Finite-size gap criteria for a spin-2 chain with a deformed double valence bond

On an infinite chain with the spin-2 states |2⟩, |1⟩, |0⟩, |−1⟩, |−2⟩, Ω has amplitudes ⋯A(s₁)A(s₂)⋯, where
A(2) = [[0,0,9], [0,0,0], [0,0,0]]
A(1) = [[0,3,0], [0,0,−3], [0,0,0]]
A(0) = [[1,0,0], [0,−1,0], [0,0,1]]
A(−1) = [[0,0,0], [−1,0,0], [0,1,0]]
A(−2) = [[0,0,0], [0,0,0], [1,0,0]]
In H = Σhᵢ, each h projects 2 adjacent sites on the kernel of their density matrix in Ω. Bound the bulk gap Δ.

All bounds are rounded outwards (lower ones down, upper ones up). The percentage width comes from the printed bounds, as does the factor after “at least”, which is rounded down.

The entries of A(s₁)A(s₂) give the 2-site states that occur in Ω:
(1,1): 9|2,−2⟩ − 3|1,−1⟩ + |0,0⟩
(1,2): 9|2,−1⟩ − 3|1,0⟩ + 3|0,1⟩
(1,3): 9|2,0⟩ − 9|1,1⟩ + 9|0,2⟩
(2,1): −3|1,−2⟩ + |0,−1⟩ − |−1,0⟩
(2,2): −3|1,−1⟩ + |0,0⟩ − 3|−1,1⟩
(2,3): −3|1,0⟩ + 3|0,1⟩ − 9|−1,2⟩
(3,1): |0,−2⟩ − |−1,−1⟩ + |−2,0⟩
(3,2): |0,−1⟩ − |−1,0⟩ + 3|−2,1⟩
(3,3): |0,0⟩ − 3|−1,1⟩ + 9|−2,2⟩
They span 9 of 25 dimensions. Products of length 2 span all 3×3 matrices and 3 sites have exactly 9 zero-energy states. So on any longer stretch those differ only by their end indices, and Ω is the infinite chain's only one. The range of h is the orthogonal complement, spanned by these orthogonal vectors (squared norms in brackets):
φ₁ = |2,2⟩ (1); φ₂ = |2,1⟩ (1); φ₃ = |1,2⟩ (1); φ₄ = |−1,−2⟩ (1); φ₅ = |−2,−1⟩ (1); φ₆ = |−2,−2⟩ (1)
φ₇ = |2,0⟩ + |1,1⟩ (2); φ₈ = |2,0⟩ − |1,1⟩ − 2|0,2⟩ (6)
φ₉ = |1,0⟩ + |0,1⟩ (2); φ₁₀ = 2|2,−1⟩ + 3|1,0⟩ − 3|0,1⟩ − 2|−1,2⟩ (26)
φ₁₁ = |2,−2⟩ + 3|1,−1⟩ − 3|−1,1⟩ − |−2,2⟩ (20); φ₁₂ = |2,−2⟩ − 3|1,−1⟩ − 18|0,0⟩ − 3|−1,1⟩ + |−2,2⟩ (344)
φ₁₃ = |0,−1⟩ + |−1,0⟩ (2); φ₁₄ = 2|1,−2⟩ + 3|0,−1⟩ − 3|−1,0⟩ − 2|−2,1⟩ (26)
φ₁₅ = |0,−2⟩ + |−1,−1⟩ (2); φ₁₆ = |0,−2⟩ − |−1,−1⟩ − 2|−2,0⟩ (6)

H² is H plus anticommutators, and only those of overlapping terms can be negative. Projectors obey {h₁,h₂} ≥ −c(h₁ + h₂), where c² is the largest eigenvalue x < 1 of h₁h₂. Its distinct blocks with such an x above 0, with the inner products of the unnormalized vectors:
φ₁|0⟩, φ₂|1⟩, φ₇|2⟩, φ₈|2⟩ against |0⟩φ₁, |1⟩φ₃, |2⟩φ₇, |2⟩φ₈: [[0,0,1,1], [0,0,1,−1], [0,1,0,−2], [−2,−1,0,−2]]; (9x − 1)(x − 1)³ = 0; x = 1/9
φ₁|−1⟩, φ₂|0⟩, φ₃|0⟩, φ₇|1⟩, φ₈|1⟩, φ₉|2⟩, φ₁₀|2⟩ against |−1⟩φ₁, |0⟩φ₂, |0⟩φ₃, |1⟩φ₇, |1⟩φ₈, |2⟩φ₉, |2⟩φ₁₀: [[0,0,0,0,0,0,2], [0,0,0,0,0,1,3], [0,0,0,1,1,0,0], [0,0,0,1,−1,1,−3], [0,−2,0,−1,1,1,−3], [0,0,1,0,−2,0,0], [−2,0,−3,0,−6,0,−4]]; (x − 1)⁴(1521x³ − 1414x² + 173x − 1) = 0; x = 0.786
On the 15 states connected to |2,2,−2⟩ h₁ and h₂ have ranks 9 and 9; x = 0.551
On the 18 states connected to |2,1,−2⟩ h₁ and h₂ have ranks 10 and 10; x = 0.679
On the 19 states connected to |2,0,−2⟩ h₁ and h₂ have ranks 10 and 10; x = 0.722
So c ≤ 0.887: H² ≥ (1 − 2c)H has coefficient −0.774 and fails.

Finite-size criteria. Let εₘ be the least nonzero level of m consecutive terms. Here ε₄ ≥ 0.0988, so for weights wⱼ the translates of (Σwⱼhⱼ)² sum to at least ε₄(Σwⱼ)²H/4, by Cauchy–Schwarz. That sum counts the products of terms n apart with weight qₙ = Σwⱼwⱼ₊ₙ. Compared with q₁H², it lacks only products of commuting terms, which are ≥ 0, and h² = h bounds its excess.
Knabe's flat weights: w = (1, 1, 1, 1), q = (4, 3, 2, 1), so 3H² + H ≥ (4²/4)·0.0988H, which is empty unless ε₄ > 1/4.
Gosset and Mozgunov's j(m + 1 − j): w = (2, 3, 3, 2), q = (26, 21, 12, 4), so 21H² + 5H ≥ (10²/4)·0.0988H, which is empty unless ε₄ > 1/5.

The transfer map E(X) = ΣA(s)XA(s)ᵀ is [[1,9,81], [1,1,9], [1,1,1]] on X₁₁,X₂₂,X₃₃, [[−1,−9], [−1,−1]] on X₁₂,X₂₃ (likewise transposed) and 1 on X₁₃ (likewise transposed). From (x + 8)(x + 4)²(x − 1)²(x − 2)²(x² − 11x − 8) = 0 its top eigenvalue is λ = (11 + 3√17)/2, with left eigenvector L = diag(1, 1.685, 9) and right R = diag(1, 0.1872, 0.1111). The next in modulus is −8, so the correlation length is 2.64.

Upper bound. Superpose, with phases zˣ = e^(ikx), the states in which site x has B in place of A, where B(2) = 0, B(1) = 0, B(0) = e₁₁ + e₃₃, B(−1) = −e₂₁ + e₃₂, B(−2) = 2e₃₁ in matrix units eᵢⱼ. A term of H feels only the copies with B under it, and each φ with N ≠ 0 contributes (from unrounded λ, L and R, here and below):
φ | N = ⟨φ|BA + zAB⟩ | tr(N†LNR)/‖φ‖²
φ₇ | 9ze₁₃ | 4.5000
φ₈ | (−18+9z)e₁₃ | 7.5000 − 6.0000 cos k
φ₉ | 3e₁₂ − 3ze₂₃ | 1.6847
φ₁₀ | (−9+18z)e₁₂ + (18−9z)e₂₃ | 5.8315 − 4.6652 cos k
φ₁₁ | 9ze₁₁ + (9−9z)e₂₂ − 9e₃₃ | 10.654 − 2.5543 cos k
φ₁₂ | (−18+9z)e₁₁ + (9+9z)e₂₂ + (9−18z)e₃₃ | 2.5032 − 1.7352 cos k
φ₁₃ | −e₂₁ + ze₃₂ | 1.6847
φ₁₄ | (3−6z)e₂₁ + (−6+3z)e₃₂ | 5.8315 − 4.6652 cos k
φ₁₅ | ze₃₁ | 4.5000
φ₁₆ | (−2+z)e₃₁ | 7.5000 − 6.0000 cos k
The sum 52.190 − 25.620 cos k, over λ²tr(LR) = 316.12, is the energy per site: 0.2461 at k = π. Less their component 0.864 along Ω, copies 0,1,2,3 sites apart overlap by 0.783, −0.587, 0.418, −0.287, and the Fourier sum of all overlaps is the squared norm per site, 4.615. So Δ ≤ 0.0534. The single mode Σₓe^(ikx)(Oₓ − ⟨O⟩)Ω with O = Sᶻ and k = π gives 0.0534. Optimizing B on 1, 2, 3 sites (36, 180, 900 parameters, 7 s) gives Δ ≤ 0.0532, 0.0487, 0.0482 at k = π.

The lower bounds from each length follow, but no length makes a finite-size criterion positive. A semidefinite program also finds a γ for which H² − γH splits into positive m-term pieces and positive distant products, so Δ ≥ γ.
m | largest matrix | εₘ ≥ | unknowns in the program | γ | seconds
2 | 19 | 0.1134 | 21 | fails (≈ −0.66) | 0.05
3 | 85 | 0.1204 | 768 | 0.0258 | 0.8
4 | 381 | 0.0988 | – | not run | 0.5

So 0.0258 ≤ Δ ≤ 0.0482, a width of 46% of the upper bound. The level ε₄ exceeds Δ by a factor of at least 2.0.

Multiplying A(0) by t and rebuilding h gives these brackets, from γ on 3 terms and B on 2 sites:
t | correlation length | Δ
1/3 | 5.15 | 0 to 0.00599
1/2 | 4.49 | 0 to 0.0114
1 | 2.64 | 0.0258 to 0.0487
2 | 1.35 | 0.0840 to 0.135
3 | 2.02 | 0.0118 to 0.0761